Conserved strings in an Ising model with transverse fields on some sites on a graph of five sites and five bonds

Each site has a spin ½ with Pauli matrices X, Y, Z, and a string is a product of these. Find the lowest eigenvalue E₀, and the next, of
  (a) H = −Z₁Z₂ − Z₁Z₃ − Z₂Z₃ − Z₃Z₄ − Z₄Z₅ − 4X₁ − 4X₅
  (b) H = 4Z₁Z₂ + 4Z₁Z₃ + 4Z₂Z₃ + Z₃Z₄ + 2Z₄Z₅ − 2X₄
  (c) H = −Z₁Z₂ − Z₁Z₃ − Z₂Z₃ − Z₃Z₄ − Z₄Z₅ − 2X₃
  (d) H = Z₁Z₂ + Z₁Z₃ + Z₂Z₃ + Z₃Z₄ + Z₄Z₅ − X₃ − 2X₅

Lower bounds are rounded down. Percentages come from the rounded numbers as printed.

(a) A sum Σ aP of mutually anticommuting strings squares to Σ a², so it is at least −√(Σ a²). Splitting the terms into such groups,
  −4X₁ − Z₁Z₂ ≥ −√(16 + 1) = −√17
  −4X₅ − Z₄Z₅ ≥ −√(16 + 1) = −√17
  −Z₁Z₃ − Z₂Z₃ − Z₃Z₄ ≥ −3 (term by term)
and E₀ ≥ −3 − 2√17 ≥ −11.2463.

The independent strings q₁ = Z₂Z₃ and q₂ = Z₃Z₄ commute with each other and with every term, so each can be set to ±1. Since Z₁Z₃ = q₁·Z₁Z₂, Z₂Z₃ = q₁, Z₃Z₄ = q₂,
  H = −q₁ − q₂ + (−1 − q₁)Z₁Z₂ − 4X₁ − Z₄Z₅ − 4X₅.
Here Z₁Z₂ and X₁ anticommute, and Z₄Z₅ and X₅ anticommute, while the two groups commute. In a sector both groups and their product are traceless, so each gives a square root with either sign.

Each row is a sector. Its lowest level is the constant, if any, minus the length of each vector of coefficients.
q₁ q₂ | constant | coefficients of Z₁Z₂, X₁ | coefficients of Z₄Z₅, X₅ | lowest level
+ + | −2 | (−2, −4) | (−1, −4) | −2 − 2√5 − √17 ≈ −10.595
+ − | 0 | (−2, −4) | (−1, −4) | −2√5 − √17 ≈ −8.595
− + | 0 | (0, −4) | (−1, −4) | −4 − √17 ≈ −8.123
− − | 2 | (0, −4) | (−1, −4) | −2 − √17 ≈ −6.123

Each choice of the q's and of the roots' signs holds two states. So E₀ = −2 − 2√5 − √17 ≈ −10.5952, with two states. The next level is −2√5 − √17, and the gap is 2. The first bound was 6.1% too low.

(b) Grouping the terms,
  −2X₄ + 2Z₄Z₅ ≥ −√(4 + 4) = −2√2
  4Z₁Z₂ + 4Z₁Z₃ + 4Z₂Z₃ + Z₃Z₄ ≥ −13 (term by term)
and E₀ ≥ −13 − 2√2 ≥ −15.8285.

The independent strings q₁ = Z₁Z₂, q₂ = Z₁Z₃ and q₃ = Z₃Z₅ commute with each other and with every term, so each can be set to ±1. Since Z₄Z₅ = q₃·Z₃Z₄, Z₁Z₂ = q₁, Z₁Z₃ = q₂, Z₂Z₃ = q₁q₂,
  H = 4q₁ + 4q₂ + 4q₁q₂ + (1 + 2q₃)Z₃Z₄ − 2X₄.
Here Z₃Z₄ and X₄ anticommute. In a sector their sum is traceless, and gives a square root with either sign.

q₁ q₂ q₃ | constant | coefficients of Z₃Z₄, X₄ | lowest level
+ + + | 12 | (3, −2) | 12 − √13 ≈ 8.394
+ + − | 12 | (−1, −2) | 12 − √5 ≈ 9.764
+ − + | −4 | (3, −2) | −4 − √13 ≈ −7.606
+ − − | −4 | (−1, −2) | −4 − √5 ≈ −6.236
− + + | −4 | (3, −2) | −4 − √13 ≈ −7.606
− + − | −4 | (−1, −2) | −4 − √5 ≈ −6.236
− − + | −4 | (3, −2) | −4 − √13 ≈ −7.606
− − − | −4 | (−1, −2) | −4 − √5 ≈ −6.236

Each choice of the q's and of the roots' signs holds two states. So E₀ = −4 − √13 ≈ −7.6056, with six states. The next level is −4 − √5, and the gap is −√5 + √13 ≈ 1.3695. The first bound was 108% too low.

(c) Grouping the terms,
  −2X₃ − Z₁Z₃ ≥ −√(4 + 1) = −√5
  −Z₁Z₂ − Z₂Z₃ − Z₃Z₄ − Z₄Z₅ ≥ −4 (term by term)
and E₀ ≥ −4 − √5 ≥ −6.2361.

The independent strings q₁ = Z₁Z₂, q₂ = Z₁Z₄ and q₃ = Z₄Z₅ commute with each other and with every term, so each can be set to ±1. Since Z₂Z₃ = q₁·Z₁Z₃, Z₃Z₄ = q₂·Z₁Z₃, Z₁Z₂ = q₁, Z₄Z₅ = q₃,
  H = −q₁ − q₃ + (−1 − q₁ − q₂)Z₁Z₃ − 2X₃.
Here Z₁Z₃ and X₃ anticommute. In a sector their sum is traceless, and gives a square root with either sign.

q₁ q₂ q₃ | constant | coefficients of Z₁Z₃, X₃ | lowest level
+ + + | −2 | (−3, −2) | −2 − √13 ≈ −5.606
+ + − | 0 | (−3, −2) | −√13 ≈ −3.606
+ − + | −2 | (−1, −2) | −2 − √5 ≈ −4.236
+ − − | 0 | (−1, −2) | −√5 ≈ −2.236
− + + | 0 | (−1, −2) | −√5 ≈ −2.236
− + − | 2 | (−1, −2) | 2 − √5 ≈ −0.236
− − + | 0 | (1, −2) | −√5 ≈ −2.236
− − − | 2 | (1, −2) | 2 − √5 ≈ −0.236

Each choice of the q's and of the roots' signs holds two states. So E₀ = −2 − √13 ≈ −5.6056, with two states. The next level is −2 − √5, and the gap is −√5 + √13 ≈ 1.3695. The first bound was 11% too low.

(d) Grouping the terms,
  −X₃ + Z₁Z₃ ≥ −√(1 + 1) = −√2
  −2X₅ + Z₄Z₅ ≥ −√(4 + 1) = −√5
  Z₁Z₂ + Z₂Z₃ + Z₃Z₄ ≥ −3 (term by term)
and E₀ ≥ −3 − √2 − √5 ≥ −6.6503.

The independent strings q₁ = Z₁Z₂ and q₂ = Z₁Z₄ commute with each other and with every term, so each can be set to ±1. Since Z₂Z₃ = q₁·Z₁Z₃, Z₃Z₄ = q₂·Z₁Z₃, Z₁Z₂ = q₁,
  H = q₁ + (1 + q₁ + q₂)Z₁Z₃ − X₃ + Z₄Z₅ − 2X₅.
Here Z₁Z₃ and X₃ anticommute, and Z₄Z₅ and X₅ anticommute, while the two groups commute. In a sector both groups and their product are traceless, so each gives a square root with either sign.

q₁ q₂ | constant | coefficients of Z₁Z₃, X₃ | coefficients of Z₄Z₅, X₅ | lowest level
+ + | 1 | (3, −1) | (1, −2) | 1 − √5 − √10 ≈ −4.398
+ − | 1 | (1, −1) | (1, −2) | 1 − √2 − √5 ≈ −2.650
− + | −1 | (1, −1) | (1, −2) | −1 − √2 − √5 ≈ −4.650
− − | −1 | (−1, −1) | (1, −2) | −1 − √2 − √5 ≈ −4.650

Each choice of the q's and of the roots' signs holds two states. So E₀ = −1 − √2 − √5 ≈ −4.6503, with four states. The next level is 1 − √5 − √10, and the gap is 2 + √2 − √10 ≈ 0.2519. The first bound was 43% too low.